A particle in a pentomino with one partition

A B ·
C D E

A to E are unit squares. A wall of zero thickness stands between B and D. Bound the lowest eigenvalue λ of the continuum −∇² in the lettered region, with ψ = 0 on its walls. Then bound the probabilities of some well-occupied squares.

Bounds, including those on probabilities, are rounded outwards (lower ones down, upper ones up). Gaps and the probabilities' ranges come from the printed bounds.

Enlarging the region lowers λ, so the enclosing 3×2 box gives λ ≥ π²(1/9 + 1/4) ≥ 3.564. Rounding it into a disc of the same area 5 also lowers it (Faber–Krahn), so λ ≥ 2.4048²π/5 ≥ 3.633. Along a wall-to-wall chord of length ℓ, the kinetic energy is at least π²/ℓ² per unit probability. Summed over the axis-parallel chords through a point, 1/ℓ² is 1/9 + 1/4 = 13/36 in C; 1/4 + 1/4 = 1/2 in A; 1/9 + 1 = 10/9 in D and E; 1/4 + 1 = 5/4 in B. So λ ≥ 13π²/36 ≥ 3.564.

The inscribed 3×1 rectangle CDE gives λ ≤ 10π²/9 ≤ 10.97. A better trial state mixes the normalized ground states of three rectangles, each extended by zero: u₁ on CDE (3×1, level 10.97), u₂ on AB (2×1, level 12.34) and u₃ on AC (1×2, level 12.34). Where they overlap, (∫uᵢuⱼ, ∫∇uᵢ·∇uⱼ) is (0.214, 0.767) for u₁u₃; (0.360, 1.78) for u₂u₃. These are rounded to the safe side, and ψ = 10u₁ + 6u₂ + 9u₃ has ∫ψ² ≥ 294.4 and ∫|∇ψ|² ≤ 2871.08, so λ ≤ 9.753.

Hersch's method gives each shared edge its own number p, and adds p∫ψ² over that edge to the energy on one side and −p∫ψ² on the other, which changes nothing in total. Each square then separates into intervals with these Robin coefficients at their ends (∞ at walls), and λ is at least the lowest square's level. The table gives each interval's two coefficients and its ground state, with rounded constants and coordinates measured within the square, and adds up the exact levels, each rounded down.

square | x ends: ground state | y ends: ground state | level ≥
A | (∞, 1.7): sin(2.22x) | (0, ∞): cos(πy/2) | 4.94 + 2.46 = 7.40
B | (−1.7, ∞): sinh(1.55(1−x)) | (∞, ∞): sin(πy) | −2.42 + 9.86 = 7.44
C | (∞, 1.6): sin(2.20x) | (∞, 0): sin(πy/2) | 4.83 + 2.46 = 7.29
D | (−1.6, 1.7): sinh(1.60(1−x) + 1.7) | (∞, ∞): sin(πy) | −2.55 + 9.86 = 7.31
E | (−1.7, ∞): sinh(1.55(1−x)) | (∞, ∞): sin(πy) | −2.42 + 9.86 = 7.44

Hence λ ≥ 7.29, set by C. Subdividing tightens this. Each row below uses the optimal p on its grid for the lower bound, and Rayleigh–Ritz with piecewise biquadratic functions for the upper one. Graded parts grow as 1:3:5:… from both ends.

parts per side | numbers p | functions | lower | upper | gap/upper | time
1 | 4 | 9 | 7.36 | 8.86 | 17% | 7 ms
2 equal | 28 | 57 | 7.57 | 8.57 | 12% | 10 ms
4 equal | 136 | 273 | 7.87 | 8.43 | 6.6% | 20 ms
8 equal | 592 | 1185 | 8.06 | 8.37 | 3.7% | 60 ms
8 graded | 592 | 1185 | 8.19 | 8.32 | 1.6% | 60 ms
16 graded | 2464 | 4929 | 8.268 | 8.308 | 0.48% | 0.4 s

The certificate's 7.29 closes 78% of the gap between Faber–Krahn's 3.633 and the upper bound 8.308.

Add a potential ±v where the ground state has probability P. As a trial state it gives λ(±v) ≤ λ ± vP, so with λ ≤ 8.308, Hersch's lower bounds on λ(+v) and λ(−v) confine P.

place | v | λ(+v) ≥ | λ(−v) ≥ | proved range of P | best trial state
C | 2 | 8.949 | 7.321 | 32.0% to 49.4% | 40.7%
A | 2 | 8.888 | 7.346 | 29.0% to 48.1% | 38.4%
D | 2 | 8.432 | 7.908 | 6.2% to 20.0% | 12.1%
B | 2 | 8.380 | 8.036 | 3.6% to 13.6% | 8.1%